Covering a molecule with small reduced density matrices: 6 electrons in 6 orbitals of Zn(CO)O with its Zn–O4 bond stretched to 1.85 Å

Zn(CO)O, bent to 120°, with its Zn–O4 bond stretched from 1.61 to 1.85 Å. It lies in the xy plane. We keep 6 electrons in 6 atom-centred combinations of RHF/def2-SVP orbitals, and freeze the other 46. They are 1 = s(O4), 2 = p(O4), 3 = s(Zn), 4 = sp(O4→Zn), 5 = pz(Zn), 6 = p(Zn).

H = Σ h_pq E_pq + ½ Σ (pq|rs)(E_pq E_rs − δ_qr E_ps), where E_pq = a_p†a_q + b_p†b_q, and a and b annihilate up and down electrons. Our bounds are for this finite model, defined by these rounded integrals, with h_pq = h_qp, (pq|rs) = (qp|rs) = (rs|pq) and all others zero. Repulsion integrals under 8 were replaced by their mean field. All energies are in millihartree.
h11 = −3904, h22 = −3319, h33 = −1714, h44 = −3558, h55 = −1515, h66 = −1384, h12 = −40, h13 = −225, h14 = −296, h16 = 211, h23 = 19, h24 = −42, h26 = −2, h34 = −158, h36 = 226, h46 = 147
(11|11) = 846, (11|22) = 725, (11|33) = 279, (11|44) = 711, (11|55) = 291, (11|66) = 259, (22|22) = 734, (22|33) = 294, (22|44) = 701, (22|55) = 290, (22|66) = 268, (33|33) = 362, (33|44) = 330, (33|55) = 324, (33|66) = 314, (44|44) = 876, (44|55) = 312, (44|66) = 281, (55|55) = 347, (55|66) = 304, (66|66) = 343
(12|12) = 130, (14|14) = 94, (15|15) = 18, (23|23) = 8, (24|24) = 53, (26|26) = 12, (34|34) = 11, (35|35) = 59, (36|36) = 55, (56|56) = 19
(11|12) = 29, (11|13) = 30, (11|14) = −38, (11|16) = −12, (11|23) = −16, (11|24) = 19, (11|26) = 25, (11|34) = −25, (11|36) = −63, (22|12) = 8, (22|13) = 18, (22|14) = 38, (22|16) = −11, (22|23) = −16, (22|24) = 9, (22|26) = 24, (22|34) = −12, (22|36) = −65, (33|12) = 10, (33|13) = −14, (33|14) = 29, (33|34) = 21, (33|46) = −14, (44|12) = 16, (44|13) = 9, (44|14) = 96, (44|23) = −14, (44|24) = 10, (44|26) = 21, (44|36) = −69, (44|46) = −13, (55|12) = 11, (55|13) = −11, (55|14) = 22, (55|16) = 10, (55|23) = 8, (66|12) = 20, (66|13) = −8, (66|14) = 18, (66|16) = 12, (66|23) = 14, (66|24) = 9, (66|26) = −11, (66|34) = 9
(12|14) = 9, (12|16) = 11, (12|23) = 12, (12|24) = 38, (12|26) = −15, (12|36) = −10, (13|14) = −13, (14|34) = 9, (14|46) = −8, (15|35) = −11, (23|26) = −8, (26|36) = 11

We want to raise a lower bound on the energy E of the lowest singlet by treating small clusters of orbitals exactly. Which clusters should they be, and how much does it matter that they agree where they overlap? The variational 2-RDM (two-electron reduced density matrix) lower bound, or bootstrap, is a semidefinite program. Its unknowns are the one- and two-body moments (expectation values), and it minimizes ⟨H⟩ under conditions that the true state meets. The moments that it finds, the minimizer, need not be those of any state. They can be taken real, and averaged over spin rotations and the changes of orbitals' signs that leave H unchanged. We start with the sum rules ⟨N⟩ = 6, ⟨E_pq N⟩ = 6⟨E_pq⟩ and ⟨S²⟩ = 0, and with ⟨O†O⟩ ≥ 0 for every O that removes two electrons (the P condition), adds two (Q) or moves one (G). At each step we try several further conditions, and keep the cheapest that gains at least nine tenths as much as the best.

For orbital 1, say, α1 = a1†a1, β1 = b1†b1, α1′ = 1 − α1, n1 = E11, m1 = 2 − n1, S1 is its spin, and z1, s1 and d1 project on zero, single and double occupation. A configuration lists the number of electrons in each orbital. The upper bound comes from a trial state, here the lowest singlet eigenvector, at −11822.411. Its main configurations, with their weights rounded down, are 221100 43.5%, 220200 11.9%, 210201 9.4%, 211101 9.3%, 121101 6.7%, 222000 6.1%. Numbers are computed in floating point unless they are called proved. Proved bounds are rounded outwards. Unproved energies and gains can be off by 1 in their last digit, as we round them so that they add up. Working uses the printed numbers, an expectation value given without working uses the unrounded moments, and a 0 may be a small number rounded.

Step 1. P, Q and G give −11824.241, which leaves a gap of 1.830. We show a few of the moments, rounded, in units of 10⁻⁵. We mostly pick ones that differ a lot from the trial state's, or that a test below depends on.
moment | meaning | trial state | minimizer
d5 | pz(Zn) doubly occupied | 58 | 88
m2 | holes in p(O4) | 23632 | 24424
S2·S3 | spin correlation of p(O4) and s(Zn) | −3956 | −4219
S2·S5 | spin correlation of p(O4) and pz(Zn) | 0 | −23
S2·S6 | spin correlation of p(O4) and p(Zn) | −14009 | −14538
E62 | an electron from p(O4) to p(Zn) | −50220 | −50450
E64 | an electron from sp(O4→Zn) to p(Zn) | −4299 | −4462
Against the trial state, the minimizer changes the terms of H that move no electrons by −1.02. Among the others, it saves most on moving an electron from p(O4) to p(Zn) (−0.65), then an electron from sp(O4→Zn) to p(Zn) (−0.41), then an electron from s(O4) to s(Zn) (−0.20).

Erdahl's T1 condition is ⟨O†O + OO†⟩ ≥ 0 for any sum O of products of three annihilators. The three-body terms cancel. T2 is like T1, but for products of a creator followed by two annihilators. The negative eigenvalues of the whole T1 matrix, over spin orbitals, add up to −2213 in those units, with most weight on products of the orbitals 246 (8%), 234 (7%), 346 (7%) and 334 (6%). Those of T2 add up to −12155, led by 3†46 (4%), 3†26 (4%), 6†34 (4%) and 3†34 (3%).

To find the numbered tests, we scan thousands of simple inequalities at the minimizer, and pick a few that it breaks, favouring short ones with a large estimated gain.

(1) The spin of pz(Zn) can't pair fully with p(O4) and sp(O4→Zn) at once. They have spin j ≤ 1, and its product with a spin ½ is at least −(j + 1)/2. So S5·(S2 + S4) ≥ −s5.
⟨s5 + S2·S5 + S4·S5⟩ = 7 + (−23) + (−3) = −19, which is impossible. The trial state gives 0.

(2) An odd number of electrons in p(O4) leaves a net spin. With Y = m2 − 1 and T = S2 + 2 S5, Y + 2Tz is odd, so its square is at least 1, and averaging over rotations gives 3Y² + 4T² ≥ 3.
⟨Y²⟩ = ⟨1 − m2 + 2 z2⟩ = 100000 − 24424 + 2(481) = 76538
⟨T²⟩ = ⟨¾ s2 + 3 s5 + 4 S2·S5⟩ = ¾(23463) + 3(7) + 4(−23) ≈ 17526
⟨3Y² + 4T² − 3⟩ = 3(76538) + 4(17526) − 300000 = −282, which is impossible. The trial state gives 0.

We can ask that a few orbitals have a positive reduced density matrix, with only the electron numbers and spins that the other orbitals can complete. Its higher moments are new unknowns, shared with any other condition on those orbitals.
A condition's cost is its number of Lagrange multipliers: one for an equation or inequality, and r(r + 1)/2 for each spin block with r rows, which makes 2034 for P, Q and G. Its least eigenvalue is that of its matrix at the current minimizer, in the moments' units, with a row for each distinct product of operators. Its gain is the rise in the bound when we add it and solve again. A density matrix has a row for each allowed state. Higher moments are chosen to make the least eigenvalue as large as possible, even where kept conditions share them.
We rank the small sets of orbitals by an estimate of their gain, and try the leading ones and a few others. Once we have kept two sets of four orbitals, we rank only sets of three, and try a set of four only if a test points to it or it was a runner-up in the last step.
condition | cost | least eigenvalue | gain
density matrix of {2,5} | 15 | −3.0 | 0.008
density matrix of {2,4,5} | 105 | −0.92 | 0.018
density matrix of {3,4,6} | 105 | −15 | 0.232
density matrix of {3,5,6} | 105 | −1.6 | 0.016
density matrix of {1,3,4,6} | 860 | −7.5 | 1.168
density matrix of {2,3,4,6} | 860 | −9.2 | 1.088
We keep the density matrix of {1,3,4,6}, and the gap falls to 0.662.

T2′ extends T2 by letting each of its two squares add its own single annihilators, on any of the same orbitals, to O. Braces limit O to some orbitals. Doublet or quartet limits O to that spin. An independent density matrix keeps its higher moments to itself, which matters only if it has two or more orbitals in common with another. Three-positivity is ⟨O†O⟩ ≥ 0 for every O with terms of degree one and three, with the three-body moments as new unknowns.
How much of that density matrix was needed? Each of these follows from it, and is tried in its place.
condition | cost | least eigenvalue | gain | part of its gain
T1 on {1,3,4,6} | 220 | −12 | 0.002 | under 1%
quartet T2 on {1,3,4,6} | 300 | −63 | 0.070 | 6%
density matrices of {1,3,4}, {1,3,6}, {1,4,6} and {3,4,6} | 420 | −15 | 0.408 | 35%
independent density matrices of {1,3,4}, {1,3,6}, {1,4,6} and {3,4,6} | 420 | – | 0.320 | 27%
T2′ on {1,3,4,6} | 2928 | −231 | 0.481 | 41%
T1 on {1,3,4,6} plus T2′ on {1,3,4,6} | 3148 | – | 0.481 | 41%
three-positivity on {1,3,4,6} | 5732 | −187 | 1.089 | 93%

Step 2. The unit is now 10⁻⁴.
moment | meaning | trial state | minimizer
m2 | holes in p(O4) | 2363 | 2401
n5 | electrons in pz(Zn) | 12 | 26
S2·S5 | spin correlation of p(O4) and pz(Zn) | 0 | −7
E62 | an electron from p(O4) to p(Zn) | −5022 | −5037
E64 | an electron from sp(O4→Zn) to p(Zn) | −430 | −438

condition | cost | least eigenvalue | gain if independent | gain
density matrix of {1,2,5} | 105 | −0.03 | – | 0.002
density matrix of {2,3,4} | 105 | −0.02 | 0.001 | 0.001
density matrix of {2,4,5} | 105 | −0.04 | – | 0.003
density matrix of {2,5,6} | 105 | −0.04 | – | 0.004
density matrix of {1,2,4,6} | 860 | −0.30 | 0.219 | 0.274
density matrix of {2,3,4,6} | 860 | −0.42 | 0.374 | 0.429
We keep the density matrix of {2,3,4,6}, and the gap falls to 0.233.

Step 3. The unit is now 10⁻⁵.
moment | meaning | trial state | minimizer
d5 | pz(Zn) doubly occupied | 58 | 77
n5 | electrons in pz(Zn) | 115 | 179
m2n5 | holes in p(O4) times electrons in pz(Zn) | 13 | 78
E64 | an electron from sp(O4→Zn) to p(Zn) | −4299 | −4365
E51E25 | electrons from s(O4) to pz(Zn) and from pz(Zn) to p(O4) | 5 | 40

The negative eigenvalues of T1 add up to −424, led by 135 (19%), 246 (17%), 126 (8%) and 234 (7%). Those of T2 add up to −1580, led by 3†26 (5%), 6†36 (4%), 6†26 (3%) and 3†46 (3%).

(3) This tests the amplitude for moving an electron from s(O4) to p(O4) with the T2 operators u = b5†a1a5, v = b5†a2a5 and w = b5†a3a5, writing (u,v) for ⟨u†v + vu†⟩.
(u,u) = ⟨α1α5β5′ + α1′α5′β5⟩ = ⟨½ n5 − d5 + ⅔ S1·S5⟩ = ½(179) − 77 + ⅔(−14) ≈ 3.2
(v,v) = ⟨α2α5β5′ + α2′α5′β5⟩ = ⟨½ n5 − d5 + ⅔ S2·S5⟩ = ½(179) − 77 + ⅔(−16) ≈ 1.8
(w,w) = ⟨α3α5β5′ + α3′α5′β5⟩ = ⟨½ n5 − d5 + ⅔ S3·S5⟩ = ½(179) − 77 + ⅔(6) = 16.5
(u,v) = ⟨a2†a1α5 − a2†a1β5⟩ = ⟨−⅙ E21n5 − ⅓ E51E25⟩ = −⅙(−18) − ⅓(40) ≈ −10.3
(u,w) = ⟨a3†a1α5 − a3†a1β5⟩ = ⟨−⅙ E31n5 − ⅓ E51E35⟩ = −⅙(38) − ⅓(−8) ≈ −3.7
(v,w) = ⟨a3†a2α5 − a3†a2β5⟩ = ⟨−⅙ E32n5 − ⅓ E52E35⟩ = −⅙(−42) − ⅓(45) = −8
For O = 2u + 2v + w, (O,O) = 4(3.2) + 4(1.8) + 16.5 + 8(−10.3) + 4(−3.7) + 4(−8) ≈ −93, which is impossible. The trial state gives 0.

condition | cost | least eigenvalue | gain if independent | gain
density matrix of {1,2,3} | 105 | 0.44 | 0.000 | 0.000
density matrix of {1,2,5} | 105 | −0.46 | – | 0.003
density matrix of {2,3,5} | 105 | −0.61 | 0.002 | 0.002
density matrix of {2,5,6} | 105 | −0.55 | 0.002 | 0.002
density matrix of {3,5,6} | 105 | −0.88 | 0.005 | 0.005
density matrix of {1,2,3,5} | 860 | −0.35 | 0.026 | 0.033
density matrix of {1,2,4,6} | 860 | −0.98 | 0.110 | 0.171
We keep the density matrix of {1,2,4,6}, and the gap falls to 0.062.

Step 4. The unit is now 10⁻⁶.
moment | meaning | trial state | minimizer
d5 | pz(Zn) doubly occupied | 576 | 665
n5 | electrons in pz(Zn) | 1153 | 1340
m2n5 | holes in p(O4) times electrons in pz(Zn) | 125 | 362
S3·S5 | spin correlation of s(Zn) and pz(Zn) | 0 | 24
E51² | a pair from s(O4) to pz(Zn) | −15355 | −19504
Against the trial state, the minimizer changes the terms of H that move no electrons by +0.083. Among the others, it saves most on moving a pair from s(O4) to pz(Zn) (−0.075), then an electron from sp(O4→Zn) to p(Zn) (−0.037), then an electron from p(O4) to s(Zn) (−0.037).

(4) The spin of s(Zn) can couple to pz(Zn) only while that holds one electron, and S3·S5 is −¾ in a singlet and ¼ in a triplet. So S3·S5 ≤ ¼ s5.
⟨¼ s5 − S3·S5⟩ = ¼(10) − 24 = −21.5, which is impossible. The trial state gives 0.

condition | cost | least eigenvalue | gain if independent | gain
density matrix of {3,5} | 15 | −10 | – | 0.003
density matrix of {1,2,5} | 105 | −0.61 | 0.001 | 0.001
density matrix of {2,4,5} | 105 | −1.5 | 0.004 | 0.004
density matrix of {3,4,5} | 105 | −3.4 | 0.005 | 0.005
density matrix of {3,5,6} | 105 | −3.8 | 0.005 | 0.005
density matrix of {1,2,3,5} | 860 | −0.98 | 0.010 | 0.012
We keep the density matrix of {1,2,3,5}, and the gap falls to 0.050.

These four additions cost 3440. Leaving out each addition in turn would lose 0.337, 0.293, 0.150 and 0.012. For comparison, P, Q and G would leave 1.265 with the density matrices of all triples at a cost of 2100, or 1.136 with all of T1 at a cost of 2695, or 0.040 with all of T2′ at a cost of 30201.

For the conditions that we kept, the Lagrange multipliers write H as a constant plus terms with nonnegative expectation values (a sum-of-squares certificate, too long to print). Rounding them and the trial state, checking in exact arithmetic and rounding the result outwards proves −11822.462 ≤ E ≤ −11822.411.
Evaluating the certificate in the trial state shows where the remaining gap is, rounded so as to add up: 0.010 in P, 0.010 in Q, 0.010 in G, 0.005 in the density matrix of {1,3,4,6}, 0.003 in the density matrix of {2,3,4,6}, 0.005 in the density matrix of {1,2,4,6} and 0.007 in the density matrix of {1,2,3,5}.